The one-dimensional exponential model of [Li–H–H]⁺

Four electrons on a continuous line repel by w(r) = exp(−r/3), in atomic units. Fixed nuclei of charges 3, 1 and 1 at x = −4, 0 and 4 attract each with v(x) = −3 exp(−|x + 4|/3) − exp(−|x|/3) − exp(−|x − 4|/3). E is the lowest singlet, and E′ the lowest triplet. Nuclear repulsion is not included.

Bounds, including those on v and orbital energies, are rounded outwards (lower ones down, upper ones up). Gaps come from the printed numbers.

Cutting the line at ±15 with Neumann conditions can only lower E, and v ≥ −0.086 outside. With one, two, three or four electrons out there, their repulsion dropped and the rest bounded as below, the energy is at least −5.693 − 0.086 = −5.779, −4.509 − 2 × 0.086 = −4.681, −2.624 − 3 × 0.086 = −2.882 or −4 × 0.086 = −0.344. So a lower bound for |x| < 15 holds on the whole line, up to −5.779.

At the nuclei, v(−4) = −3 − exp(−4/3) − exp(−8/3) = −3.333, v(0) = −3 exp(−4/3) − 1 − exp(−4/3) = −2.054 and v(4) = −3 exp(−8/3) − exp(−4/3) − 1 = −1.472. Inside the cuts, orbitals 1 to 6 have energies of at least −2.624, −1.940, −1.632, −1.329, −1.150, −0.905. Dropping w gives E ≥ −2 × 2.624 − 2 × 1.940 = −9.128.

A preliminary trial state gives E ≤ −6.42. Bazley's inequality w ≥ P[P(w + c)⁻¹P]⁻¹P − c holds for any projection P and shift c > 0. If P keeps the orbital products with energy under the cutoff −6.42 + 6c, all others stay at or above −6.42, and a finite matrix gives the bound. Projected singly, the pairs in the orbitals (1,1,2,2), even or odd under exchange, would trade means for harmonic means:
pair | number | ⟨w⟩ | 1/⟨1/(w + 0.02)⟩ − 0.02
(1,1) even | 1 | 0.760 | 0.720
(1,2) odd | 3 | 0.532 − 0.060 ≈ 0.472 | 0.413
(1,2) even | 1 | 0.532 + 0.060 ≈ 0.592 | 0.491
(2,2) even | 1 | 0.577 | 0.451
First order is about −9.128 + 0.760 + 3 × 0.472 + 0.592 + 0.577 ≈ −5.783. The cutoff −6.3 keeps 126 singlets and gives −6.446. The best trial state's main configurations in the first eight orbitals have these uncertified weights.
orbitals | energy | in that matrix's lowest state | in the best trial state
(1,1,2,4) | −2 × 2.624 − 1.940 − 1.329 = −8.517 | 0.2950 | 0.2949
(1,1,2,5) | −2 × 2.624 − 1.940 − 1.150 = −8.338 | 0.2582 | 0.2553
(1,1,2,3) | −2 × 2.624 − 1.940 − 1.632 = −8.820 | 0.1128 | 0.1138
(1,1,3,4) | −2 × 2.624 − 1.632 − 1.329 = −8.209 | 0.0663 | 0.0669
(1,1,3,5) | −2 × 2.624 − 1.632 − 1.150 = −8.030 | 0.0563 | 0.0563
(1,1,2,2) | −2 × 2.624 − 2 × 1.940 = −9.128 | 0.0464 | 0.0471
(1,1,2,6) | −2 × 2.624 − 1.940 − 0.905 = −8.093 | 0.0479 | 0.0470
all others | – | 0.1171 | 0.1187

Rayleigh–Ritz with walls at ±15 gives upper bounds, and gaps are relative to w's effect, 2.69.
c | cutoff | Neumann states | lower | upper | gap | time
0.02 | −6.3 | 126 | −6.446 | −6.433 | 0.48% | 0.30 s
0.15 | −5.52 | 320 | −6.4398 | −6.4346 | 0.19% | 0.54 s
0.3 | −4.62 | 821 | −6.4377 | −6.4351 | 0.097% | 1.0 s
So −6.4377 ≤ E ≤ −6.4351. Removing electrons in turn (the least spin is lowest, by Lieb–Mattis) leaves [Li–H–H]²⁺ in [−5.6916, −5.6905], costing 0.7435 to 0.7472, then [Li–H–H]³⁺ in [−4.50840, −4.50835], costing 1.18210 to 1.18325, then [Li–H–H]⁴⁺ in [−2.62359, −2.62358], costing 1.88476 to 1.88482.

The same method encloses the other state.
state | bound without w (inside the cuts) | main orbitals and weight | lower | upper | minus E
lowest triplet | −8.820 | (1,1,2,5), 36% | −6.4125 | −6.4099 | [0.0226, 0.0278]

Moving the three nuclei gives:
spacings | nuclear repulsion | that plus E | E′ − E (≥ 0 by Lieb–Mattis)
3, 3 | 4w(3) + 3w(6) = 1.8775 | [−5.1862, −5.1836] | [0.0892, 0.0956]
3.5, 3.5 | 4w(3.5) + 3w(7) = 1.5365 | [−5.1847, −5.1808] | [0.0468, 0.0546]
4, 4 | 4w(4) + 3w(8) = 1.26284 | [−5.1749, −5.1722] | [0.0226, 0.0278]
4.5, 4.5 | 4w(4.5) + 3w(9) = 1.0419 | [−5.1662, −5.1619] | [0.0074, 0.0160]
5.5, 5.5 | 4w(5.5) + 3w(11) = 0.7162 | [−5.1480, −5.1433] | [0, 0.0076]